Ising model on the garnet lattice, with J₁, J₂, J₃ and J₄′

The infinite garnet lattice has sites (0,2,−3), (−1,0,−2), (3,0,−2), (0,−2,−1), (2,−3,0), (−2,−1,0), (2,1,0), (−2,3,0), (0,2,1), (−3,0,2), (1,0,2), (0,−2,3), repeated with periods (4,4,4), (4,−4,4) and (−4,4,4), with metric R² = x² + y² + z². Each site has a spin σ = ±1, and H = Σ J σᵢσⱼ, counting each pair once, with couplings labelled by symmetry class.

class | R² | example | pairs per site
1 | 6 | (2,1,0) to (0,2,1) | 2
2 | 14 | (−2,−1,0) to (0,2,1) | 4
3 | 16 | (2,−3,0) to (2,1,0) | 1
4′ | 20 | (2,1,0) to (−2,3,0), ends share 1 class-1 neighbour | 2

Bound the ground-state energy per site, E₀, for (J₁, J₂, J₃, J₄′) = (8, 2, 1, 2), (5, 3, 4, 1), (20, 5, 5, 1) and (6, 1, 1, −1).

With spatial averages C = ⟨σᵢσⱼ⟩, the energy per site is E = 2J₁C₁ + 4J₂C₂ + J₃C₃ + 2J₄′C₄′. An inequality that holds in every state of a small cluster can be averaged over all the cluster's symmetry images. That makes it a linear constraint on these moments in any configuration, periodic or not. Below, a, b, c, … are the values on a cluster's sites, in order, and brackets give the classes of their pairs. Each step adds a constraint that the last optimum violates, and minimizes E again. The steps were picked from a wider search, with the final certificate known.

For (8, 2, 1, 2), E = 16C₁ + 8C₂ + C₃ + 4C₄′. Term by term, E ≥ −29 at the moments (C₁, C₂, C₃, C₄′) = (−1, −1, −1, −1).
On the equilateral triangle a (2,1,0), b (0,2,1), c (1,0,2) [all pairs in class 1], ⟨(a+b+c)²⟩ = 3 + 6C₁ ≥ 1, as the sum is odd, so L₁ = 1 + 3C₁ ≥ 0. It was −2 at the last optimum; now linear programming gives E ≥ −55/3 at (−1/3, −1, −1, −1).
On the triangle a (2,−3,0), b (−2,−1,0), c (1,0,2) [ac, bc in class 2; ab in 4′], (a+b+c)² ≥ 1 gives L₂ = 1 + 2C₂ + C₄′ ≥ 0. It was −2; now E ≥ −31/3 at (−1/3, −1, −1, 1).
On (2,−3,0), (2,1,0), (1,0,2) [bc in 1; ac in 2; ab in 3], (a+b+c)² ≥ 1 gives L₃ = 1 + C₁ + C₂ + C₃ ≥ 0. It was −4/3; now E ≥ −10 at (−1/3, 0, −2/3, −1).
On (2,1,0), (−2,3,0), (0,2,1) [ac, bc in 1; ab in 4′], (a+b+c)² ≥ 1 gives L₄ = 1 + 2C₁ + C₄′ ≥ 0. It was −2/3; now E ≥ −29/3 at (−1/3, −1/3, −1/3, −1/3).
On a (3,0,−2), b (0,−2,−1), c (2,1,0), d (4,−2,1), e (1,0,2) [ac, ce in 1; ab, ad, bc, be, cd, de in 2; ae, bd in 4′], ⟨(a+b+c+d+e)²⟩ = 5 + 4C₁ + 12C₂ + 4C₄′ ≥ 1, so L₅ = 1 + C₁ + 3C₂ + C₄′ ≥ 0. It was −2/3; now E ≥ −73/9 at (−1/3, −1/9, −5/9, −1/3).
On a (3,0,−2), b (0,−2,−1), c (2,−3,0), d (2,1,0), e (1,0,2) [ad, bc, de in 1; ab, ac, bd, be, ce in 2; cd in 3; ae in 4′], ⟨(a+b+c+d+e)²⟩ = 5 + 6C₁ + 10C₂ + 2C₃ + 2C₄′ ≥ 1, so L₆ = 2 + 3C₁ + 5C₂ + C₃ + C₄′ ≥ 0. It was −4/9; now E ≥ −23/3 at (−1/3, −1/9, −1/9, −1/3).
The certificate is E + 23/3 = (8/3)L₁ + 2L₄ + L₅ + L₆, in which no term is negative. From above, a search of periodic cells suggests σ = −1 only at (0,−2,−9), (2,5,−8), (0,2,−7), (−3,0,−6), (1,0,−6), (3,4,−6), (4,2,−5), (2,−1,−4), (6,1,−4), (−2,5,−4), (4,−2,−3), (0,2,−3), (−5,0,−2), (−1,0,−2), (−3,4,−2), (9,4,−2), (8,−2,−1), (4,2,−1), (−2,−1,0), (−6,1,0), (6,3,0), (2,5,0), (4,−2,1), (0,2,1), (1,0,2), (5,0,2), (−5,4,2), (7,4,2), (8,−2,3), (−4,2,3), (−6,−1,4), (6,1,4), (2,3,4), (−2,5,4), (4,−2,5), (8,2,5), (−1,0,6), (3,0,6), (−3,4,6), (1,4,6), (−4,2,7), (−2,−1,8), (2,1,8), (6,3,8), (4,−2,9), (−1,4,10), (0,−2,11), (2,3,12), with periods (0,8,0), (16,0,0), (8,0,16) (96-site cell). Per cell 128 of 192, 208 of 384, 56 of 96 and 128 of 192 pairs are antiparallel, and the moments are (−1/3, −1/12, −1/6, −1/3), so −23/3 ≤ E₀ ≤ −15/2. The gap, 1/12 + 1/12 = 1/6, comes from L₅ = 1/12 and L₆ = 1/12. The search did not close it.
Relative to the ordering energy (a uniformly random configuration’s energy minus this one’s), 15/2, the gap went 287%, 144%, 38%, 33%, 29%, 8.1%, 2.2%, and dropping one constraint widens it to 68% (L₁), 20% (L₄), 11% (L₅) or 8.1% (L₆). The simpler choice of σ = −1 only at (0,6,−5), (0,2,−3), (3,0,−2), (7,0,−2), (1,4,−2), (4,2,−1), (6,−5,0), (2,−3,0), (−2,−1,0), (−6,1,0), (−2,7,0), (4,−2,1), (0,2,1), (5,0,2), (1,8,2), (0,−2,3), (0,6,3), (2,−1,4), (−2,1,4), (0,−6,5), (0,2,5), (−5,0,6), (0,−2,7), (2,1,8), with periods (4,4,4), (−4,12,−4), (−4,−4,12) (48-site cell) has moments (−1/3, −1/12, −1/6, −1/4), so the certificate's nonzero terms are L₄ = 1/12, L₅ = 1/6 and L₆ = 1/6, and it lies 2·(1/12) + 1/6 + 1/6 = 1/2 above the lower bound.

For (5, 3, 4, 1), E = 10C₁ + 12C₂ + 4C₃ + 2C₄′. With L₁ to L₆, E ≥ −20/3 at (−1/3, −1/3, −1/3, 1).
The certificate is E + 20/3 = (2/3)L₁ + 2L₃ + 2L₆. Take σ = −1 only at (0,2,−7), (0,−2,−5), (2,−1,−4), (0,2,−3), (3,0,−2), (4,2,−1), (−2,−1,0), (2,5,0), (0,2,1), (1,0,2), (−1,4,2), (4,2,3), (2,−1,4), (−2,5,4), (−1,0,6), (1,4,6), (2,1,8), (1,0,10), with periods (8,0,0), (0,8,0), (4,4,12) (36-site cell). Per cell 48 of 72, 80 of 144, 28 of 36 and 32 of 72 pairs are antiparallel, and the moments are (−1/3, −1/9, −5/9, 1/9), so E₀ = −20/3.
Relative to the ordering energy, 20/3, dropping one constraint reopens the gap to 20% (L₁), 16% (L₃) or 27% (L₆). The simpler choice of σ = −1 only at (−1,0,−2), (0,−2,−1), (−2,3,0), (2,5,0), (0,2,1), (1,0,2), with periods (4,4,4), (4,−4,4), (−4,4,4) (12-site cell) has moments (0, 0, −1, −1), so the certificate's nonzero term is L₁ = 1, and it lies (2/3)·1 = 2/3 above the lower bound.

For (20, 5, 5, 1), E = 40C₁ + 20C₂ + 5C₃ + 2C₄′. With L₁ to L₆, E ≥ −59/3 at (−1/3, −1/3, −1/3, 1).
On a (−2,−1,0), b (2,1,0), c (−2,3,0), d (0,2,1), e (−3,0,2), f (1,0,2), add these lines, whose means follow the arrows:
  ae + bf + cd + df → 4C₁
  ad + af + ce + de → 4C₂
  ac + ef → 2C₃
  −bc → −C₄′
Over 2⁶ states the least sum is −3, so L₇ = 3 + 4C₁ + 4C₂ + 2C₃ − C₄′ ≥ 0. It was −4/3; now E ≥ −167/9 at (−1/3, −5/9, 7/9, 1).
On (−2,−1,0), (0,2,1), (1,0,2) [bc in 1; ab, ac in 2], (a+b+c)² ≥ 1 gives L₈ = 1 + C₁ + 2C₂ ≥ 0. It was −4/9; now E ≥ −55/3 at (−1/3, −1/3, 1/9, 5/9).
The certificate is E + 55/3 = (53/6)L₁ + 3L₆ + L₇ + (1/2)L₈. Take σ = −1 only at (1,0,−6), (−2,1,−4), (2,3,−4), (−1,0,−2), (3,0,−2), (1,4,−2), (0,−2,−1), (4,−2,1), (0,2,1), (5,0,2), (3,4,2), (0,−2,3), (4,2,3), (0,2,5), (−1,0,6), (3,0,6), (1,4,6), (1,0,10), with periods (8,0,0), (0,8,0), (4,4,12) (36-site cell). Per cell 48 of 72, 96 of 144, 16 of 36 and 16 of 72 pairs are antiparallel, which matches the optimum, so E₀ = −55/3.
Relative to the ordering energy, 55/3, the gap went 7.3%, 1.2%, 0, and dropping one constraint reopens it to 80% (L₁), 8.0% (L₆), 7.3% (L₇) or 1.2% (L₈). For general couplings the multipliers are (12J₁ − 12J₂ − 5J₃ + 4J₄′)/18 on L₁, (J₃ + 4J₄′)/3 on L₆, (J₃ − 2J₄′)/3 on L₇ and (4J₂ − 3J₃ − 4J₄′)/2 on L₈. Varying J₄′ alone, the proof holds for −5/4 ≤ J₄′ ≤ 5/4. Below −5/4 the structure is beaten by σ = −1 only at (−1,0,−2), (0,−2,−1), (0,2,1), (5,0,2), (0,−2,3), (0,2,5), with periods (4,4,4), (4,−4,4), (−4,4,4) (12-site cell), with moments (−1/3, −1/3, 1/3, 1).

For (6, 1, 1, −1), E = 12C₁ + 4C₂ + C₃ − 2C₄′. With L₁ to L₈, E ≥ −7 at (−1/3, −1/3, 1/3, 1).
The certificate is E + 7 = 3L₁ + (1/2)L₇ + L₈ + (3/2)(1 − C₄′). Take σ = −1 only at (−1,0,−2), (0,−2,−1), (0,2,1), (5,0,2), (0,−2,3), (0,2,5), with periods (4,4,4), (4,−4,4), (−4,4,4) (12-site cell). Per cell 16 of 24, 32 of 48, 4 of 12 and 0 of 24 pairs are antiparallel, which matches the optimum, so E₀ = −7.
Relative to the ordering energy, 7, dropping one constraint reopens the gap to 86% (L₁), 9.5% (L₇) or 6.3% (L₈). As C₃ = 1/3 − (1/3)L₁ + (1/2)L₇ − L₈ − (1/2)(1 − C₄′), any configuration within ε of E₀ has 1/3 − ε ≤ C₃ ≤ 1/3 + ε.

The searches whose results were kept took 1 s.